Casimir inequalities for the spin-(1, 5/2, ½) Heisenberg triangular tube

Each cell n ∈ ℤ has spins aₙ, bₙ and cₙ of lengths 1, 5/2 and ½ (ħ = 1), and

H = Σₙ [aₙ·aₙ₊₁ + bₙ·bₙ₊₁ + cₙ·cₙ₊₁ + 2 (aₙ·bₙ + bₙ·cₙ + aₙ·cₙ)].

Bound the ground-state energy per cell, e, in exact rationals by adding angular momenta.

Bounds and percentage ranges are rounded outwards (lower ends down, upper ends up), but a fraction's decimal after ≈ is rounded to the nearest. The gap and percentages come from the printed bounds.

Averaged over n, let x = ⟨aₙ·aₙ₊₁⟩, y = ⟨bₙ·bₙ₊₁⟩, z = ⟨cₙ·cₙ₊₁⟩, u = ⟨aₙ·bₙ⟩, v = ⟨bₙ·cₙ⟩ and w = ⟨aₙ·cₙ⟩, so that e = x + y + z + 2u + 2v + 2w. A block here is two groups of spins, with one coupling inside each and one between them. The pairs in a group of total length A add up to [A(A + 1) − Σs(s + 1)]/2, and groups of lengths A ≥ B have a scalar product in [−B(A + 1), AB]. A block's lowest level is a linear inequality on the means, and a linear program combines these.

Single bonds give x ≥ −2, y ≥ −35/4, z ≥ −3/4, u ≥ −7/2, v ≥ −7/4 and w ≥ −1, so e ≥ −2 − 35/4 − 3/4 − 7 − 7/2 − 2 = −24.

Blocks of three spins:
- a₁·(b₁ + a₂) ≥ −1×(7/2 + 1), so x + u ≥ −9/2 (the last optimum had −11/2).
- b₂·(b₁ + b₃) ≥ −5/2×(5 + 1), so y ≥ −15/2 (was −35/4).
- c₂·(c₁ + b₂) ≥ −½×(3 + 1), so z + v ≥ −2 (was −5/2).
- With b₁ + c₁ of length 2 or 3, 3 a₁·(b₁ + c₁) + b₁·c₁ is at least −9 − 7/4 = −43/4 or −12 + 5/4 = −43/4, so 3u + v + 3w ≥ −43/4 (was −61/4).
- With a₁ + c₁ of length ½ or 3/2, 3 b₁·(a₁ + c₁) + 7 a₁·c₁ is at least −21/4 − 7 = −49/4 or −63/4 + 7/2 = −49/4, so 3u + 3v + 7w ≥ −49/4 (was −91/4).
- With a₁ + b₁ of length 3/2, 5/2 or 7/2, 5 c₁·(a₁ + b₁) + a₁·b₁ is at least −25/4 − 7/2 = −39/4, −35/4 − 1 = −39/4 or −45/4 + 5/2 = −35/4, so u + 5v + 5w ≥ −39/4 (was −69/4).
Then e = (x + u) + y + (z + v) + (1/8)(3u + v + 3w) + (3/16)(3u + 3v + 7w) + (1/16)(u + 5v + 5w) ≥ −9/2 − 15/2 − 2 − 43/32 − 147/64 − 39/64 = −73/4 = −18.25. An optimal point is x = −1, y = −15/2, z = −1/4, u = −7/2, v = −7/4, w = 1/2.

Blocks of four spins:
- a₂·(a₁ + b₂ + a₃) ≥ −1×(9/2 + 1), so 2x + u ≥ −11/2.
- b₂·(b₁ + a₂ + b₃) ≥ −5/2×(6 + 1), so 2y + u ≥ −35/2 (was −37/2).
Then e = (2/5)(x + u) + (3/10)(2x + u) + (1/2)(2y + u) + (z + v) + (1/4)(3u + 3v + 7w) + (1/20)(u + 5v + 5w) ≥ −9/5 − 33/20 − 35/4 − 2 − 49/16 − 39/80 = −71/4 = −17.75. An optimal point is x = −1, y = −7, z = −1/4, u = −7/2, v = −7/4, w = 1/2.

Blocks of up to five spins:
- b₂·(b₁ + a₂ + c₂ + b₃) ≥ −5/2×(13/2 + 1), so 2y + u + v ≥ −75/4 (was −77/4).
- c₂·(c₁ + b₂ + c₃) ≥ −½×(7/2 + 1), so 2z + v ≥ −9/4.
Then e = (1/2)(2x + u) + (1/2)(2y + u + v) + (1/3)(z + v) + (1/3)(2z + v) + (1/12)(3u + v + 3w) + (1/4)(3u + 3v + 7w) ≥ −11/4 − 75/8 − 2/3 − 3/4 − 43/48 − 49/16 = −35/2 = −17.5. An optimal point is x = −1, y = −27/4, z = −1/4, u = −7/2, v = −7/4, w = 1/2. Such blocks of six gain nothing in x, y, z, u, v and w alone.

All two-group blocks of up to six among seven consecutive spins (ordered a₁, b₁, c₁, a₂, …), with 15 unknowns, stay at −35/2.

From above, take products of blocks in which two groups at full length are coupled to their least total spin. The projection theorem gives the moments, and a bond between blocks has their product. Periods of 1, 2 and 3 cells were searched.
- Single spins, repeated every two cells: point a₁, c₁, b₂ up and b₁, a₂, c₂ down. Then x = −1, y = −25/4, z = −1/4, u = −5/2, v = −5/4 and w = 1/2, so e ≤ −14.
- Pairs, repeated every two cells: couple b₁ with c₁ to total spin 2, pointing down, so that ⟨b₁·c₁⟩ = −7/4, ⟨bᶻ₁⟩ = −7/3 and ⟨cᶻ₁⟩ = 1/3; likewise b₂ with c₂, pointing up; point a₁ up and a₂ down. Then x = −1, y = −49/9, z = −1/9, u = −7/3, v = −7/4 and w = 1/3, so e ≤ −253/18 ≈ −14.0556.
- Up to four spins, repeated every two cells: couple b₁ + a₂ (spin 7/2) with a₁ to total spin 5/2, pointing up, so that ⟨a₁·b₁⟩ = −45/14, ⟨a₁·a₂⟩ = −9/7, ⟨bᶻ₁⟩ = 225/98, ⟨aᶻ₂⟩ = 45/49 and ⟨aᶻ₁⟩ = −5/7; couple c₁ + b₂ (spin 3) with c₂ to total spin 5/2, pointing down, so that ⟨c₁·c₂⟩ = −1/3, ⟨b₂·c₂⟩ = −5/3, ⟨cᶻ₁⟩ = −10/21, ⟨bᶻ₂⟩ = −50/21 and ⟨cᶻ₂⟩ = 5/14. Then x = (−9/7 − 225/343)/2 = −333/343, y = −1875/343, z = (−1/3 − 25/147)/2 = −37/147, u = (−45/14 − 750/343)/2 = −3705/1372, v = (−375/343 − 5/3)/2 = −1420/1029 and w = (50/147 + 225/686)/2 = 1375/4116, so e ≤ −14593/1029 ≈ −14.1817.

Numerically, locally translation-invariant density matrices on 7 spins certify e ≥ −16.805 (3 s for the best cluster tried), and a matrix-product state of bond dimension 32 certifies e ≤ −16.261 (2 s). The gap between the rational bounds −35/2 and −14593/1029 is 3.32, about 20% of |e| ≈ 16.261. By the numerical bounds, the rational lower bound's own error is 20 to 38% of that gap.

The matrix-product state has x = −1.051, y = −6.476, z = −0.277, u = −3.124, v = −1.584 and w = 0.479 (uncertified). Its excess over −35/2, which includes its own error, is the sum of each inequality's slack times its multiplier:

inequality | slack | multiplier | product
2x + u ≥ −11/2 | 0.274 | 1/2 | 0.137
2y + u + v ≥ −75/4 | 1.090 | 1/2 | 0.545
z + v ≥ −2 | 0.139 | 1/3 | 0.046
2z + v ≥ −9/4 | 0.112 | 1/3 | 0.037
3u + v + 3w ≥ −43/4 | 1.231 | 1/12 | 0.103
3u + 3v + 7w ≥ −49/4 | 1.479 | 1/4 | 0.370

These products, from the rounded means, add up to 1.238.

With coupling J on the u, v and w bonds, e = x + y + z + Ju + Jv + Jw. Other blocks then matter too:
- a₂·(a₁ + a₃) ≥ −1×(2 + 1), so x ≥ −3/2.
- c₂·(c₁ + c₃) ≥ −½×(1 + 1), so z ≥ −1/2.

J | optimal x, y, z, u, v, w | e ≥
0 to 7/4 | −3/2, −15/2, −1/2, −5/2, −5/4, −1/7 | −19/2 − (109/28)J
7/4 to 4 | −1, −27/4, −1/4, −7/2, −7/4, 1/2 | −8 − (19/4)J